Local energies for the spin-1/2 XXZ model on a graph of seven sites and nine bonds

The bonds ⟨ij⟩ are 1–2, 2–3, 2–4, 2–5, 2–6, 2–7, 5–6, 5–7, 6–7. H = Σ J [Δ SᵢᶻSⱼᶻ − SᵢˣSⱼˣ − SᵢʸSⱼʸ], in the sector whose total Sᶻ is N below its maximum. Enclose the lowest eigenvalue E₀ for
  (a) N = 3; J = 4; Δ = 1
  (b) N = 3; J = 16 on 1–2, 2–3, 2–4, 8 on 2–5, 2–6, 2–7 and 4 elsewhere; Δ = 1
  (c) N = 3; J = 4; Δ = 4

Bounds are rounded outwards (lower ones down, upper ones up). Percentages come from the rounded numbers as printed.

(a) No off-diagonal element is positive, so by Perron–Frobenius some ground state is nonnegative and has every symmetry. Up to the site permutations (1 3 4), (1 3), (5 6) and (5 7), the amplitudes (with their weights) are ψ₁ on ↓↓↓↑↑↑↑ (3), ψ₂ on ↓↓↑↑↓↑↑ (9), ψ₃ on ↓↑↓↓↑↑↑ (1), ψ₄ on ↓↑↓↑↓↑↑ (9), ψ₅ on ↓↑↑↑↓↓↑ (9), ψ₆ on ↑↓↑↑↓↓↑ (3), ψ₇ on ↑↑↑↑↓↓↓ (1). The weight w counts the configurations that share an amplitude. H is symmetric for the squared norm Σ wψ², and ⟨H⟩ = Σ wψ(Hψ)/Σ wψ². On the amplitudes, H acts as
  (Hψ)₁ = ψ₁ − 2ψ₃ − 6ψ₄
  (Hψ)₂ = −7ψ₂ − 4ψ₄ − 4ψ₅
  (Hψ)₃ = −6ψ₁ + 3ψ₃
  (Hψ)₄ = −2ψ₁ − 4ψ₂ − 5ψ₄
  (Hψ)₅ = −4ψ₂ − 5ψ₅ − 2ψ₆
  (Hψ)₆ = −6ψ₅ − 7ψ₆ − 2ψ₇
  (Hψ)₇ = −6ψ₆ + 3ψ₇
The row sums are −7, −15, −3, −11, −11, −15, −3, so E₀ ≥ −15 (Gershgorin).

For any positive ψ, the lowest level is a weighted average of the entry-by-entry ratios Hψ/ψ, as the overlap of ψ with that nonnegative ground state shows. So the least ratio is a lower bound (Barta), while ⟨H⟩ is an upper bound. ψ = (2, 4, 1, 3, 3, 4, 2) gives Hψ = (−18, −52, −9, −35, −39, −50, −18), with ratios of about −9, −13, −9, −11.67, −13, −12.5, −9. The least gives E₀ ≥ −13, and ⟨H⟩ = (−108 − 1872 − 9 − 945 − 1053 − 600 − 36)/(12 + 144 + 1 + 81 + 81 + 48 + 4) = −4623/371 ≤ −12.4609.

ψ = (3, 10, 2, 6, 8, 10, 4) gives Hψ = (−37, −126, −12, −76, −100, −126, −48), with ratios of about −12.33, −12.6, −6, −12.67, −12.5, −12.6, −12. The least gives E₀ ≥ −38/3 ≥ −12.6667, and ⟨H⟩ = (−333 − 11340 − 24 − 4104 − 7200 − 3780 − 192)/(27 + 900 + 4 + 324 + 576 + 300 + 16) ≤ −12.5631.

ψ = (22, 76, 9, 46, 60, 75, 29) gives Hψ = (−272, −956, −105, −578, −754, −943, −363), with ratios of about −12.36, −12.58, −11.67, −12.57, −12.57, −12.57, −12.52. The least gives E₀ ≥ −239/19 ≥ −12.5790, and ⟨H⟩ = (−17952 − 653904 − 945 − 239292 − 407160 − 212175 − 10527)/(1452 + 51984 + 81 + 19044 + 32400 + 16875 + 841) ≤ −12.5692.

Hence −12.5790 ≤ E₀ ≤ −12.5692, a gap of 0.10% of the trial energy's depth below the best unsymmetrized configuration (at −3). Numerically (uncertified) E₀ ≈ −12.56933, so the lower bound has 99% of the slack.

(b) Now
  (Hψ)₁ = ψ₁ − 8ψ₃ − 12ψ₄
  (Hψ)₂ = −11ψ₂ − 16ψ₄ − 8ψ₅
  (Hψ)₃ = −24ψ₁ − 3ψ₃
  (Hψ)₄ = −4ψ₁ − 16ψ₂ − 7ψ₄
  (Hψ)₅ = −8ψ₂ − 3ψ₅ − 8ψ₆
  (Hψ)₆ = −24ψ₅ − 15ψ₆ − 4ψ₇
  (Hψ)₇ = −12ψ₆ + 9ψ₇
The row sums are −19, −35, −27, −27, −19, −43, −3, so E₀ ≥ −43.

ψ = (2, 4, 2, 3, 3, 5, 2) gives Hψ = (−50, −116, −54, −93, −81, −155, −42), with ratios −25, −29, −27, −31, −27, −31, −21. The least gives E₀ ≥ −31, and ⟨H⟩ = (−300 − 4176 − 108 − 2511 − 2187 − 2325 − 84)/(12 + 144 + 4 + 81 + 81 + 75 + 4) ≤ −29.1546.

ψ = (5, 10, 5, 8, 7, 13, 5) gives Hψ = (−131, −294, −135, −236, −205, −383, −111), with ratios of about −26.2, −29.4, −27, −29.5, −29.29, −29.46, −22.2. The least gives E₀ ≥ −59/2 = −29.5, and ⟨H⟩ = (−1965 − 26460 − 675 − 16992 − 12915 − 14937 − 555)/(75 + 900 + 25 + 576 + 441 + 507 + 25) ≤ −29.2267.

ψ = (27, 63, 25, 50, 44, 81, 26) gives Hψ = (−773, −1845, −723, −1466, −1284, −2375, −738), with ratios of about −28.63, −29.29, −28.92, −29.32, −29.18, −29.32, −28.38. The least gives E₀ ≥ −2375/81 ≥ −29.3210, and ⟨H⟩ = (−62613 − 1046115 − 18075 − 659700 − 508464 − 577125 − 19188)/(2187 + 35721 + 625 + 22500 + 17424 + 19683 + 676) ≤ −29.2592.

Hence −29.3210 ≤ E₀ ≤ −29.2592, a gap of 0.34% of the trial energy's depth below the best unsymmetrized configuration (at −11). Numerically E₀ ≈ −29.2599, so the lower bound has 99% of the slack.

(c) Now
  (Hψ)₁ = 4ψ₁ − 2ψ₃ − 6ψ₄
  (Hψ)₂ = −16ψ₂ − 4ψ₄ − 4ψ₅
  (Hψ)₃ = −6ψ₁ + 12ψ₃
  (Hψ)₄ = −2ψ₁ − 4ψ₂ − 8ψ₄
  (Hψ)₅ = −4ψ₂ − 8ψ₅ − 2ψ₆
  (Hψ)₆ = −6ψ₅ − 16ψ₆ − 2ψ₇
  (Hψ)₇ = −6ψ₆ + 12ψ₇
The row sums are −4, −24, 6, −14, −14, −24, 6, so E₀ ≥ −24.

ψ = (1, 2, 1, 1, 1, 2, 1) gives Hψ = (−4, −40, 6, −18, −20, −40, 0), with ratios −4, −20, 6, −18, −20, −20, 0. The least gives E₀ ≥ −20, and ⟨H⟩ = (−12 − 720 + 6 − 162 − 180 − 240)/(3 + 36 + 1 + 9 + 9 + 12 + 1) = −1308/71 ≤ −18.4225.

ψ = (2, 19, 1, 7, 10, 19, 4) gives Hψ = (−36, −372, 0, −136, −194, −372, −66), with ratios of about −18, −19.58, 0, −19.43, −19.4, −19.58, −16.5. The least gives E₀ ≥ −372/19 ≥ −19.5790, and ⟨H⟩ = (−216 − 63612 − 8568 − 17460 − 21204 − 264)/(12 + 3249 + 1 + 441 + 900 + 1083 + 16) ≤ −19.5236.

ψ = (8, 79, 2, 29, 41, 78, 15) gives Hψ = (−146, −1544, −24, −564, −800, −1524, −288), with ratios of about −18.25, −19.54, −12, −19.45, −19.51, −19.54, −19.2. The least gives E₀ ≥ −1544/79 ≥ −19.5444, and ⟨H⟩ = (−3504 − 1097784 − 48 − 147204 − 295200 − 356616 − 4320)/(192 + 56169 + 4 + 7569 + 15129 + 18252 + 225) ≤ −19.5271.

Hence −19.5444 ≤ E₀ ≤ −19.5271, a gap of 0.23% of the trial energy's depth below the best unsymmetrized configuration (at −12). Numerically E₀ ≈ −19.5275, so the lower bound has 98% of the slack.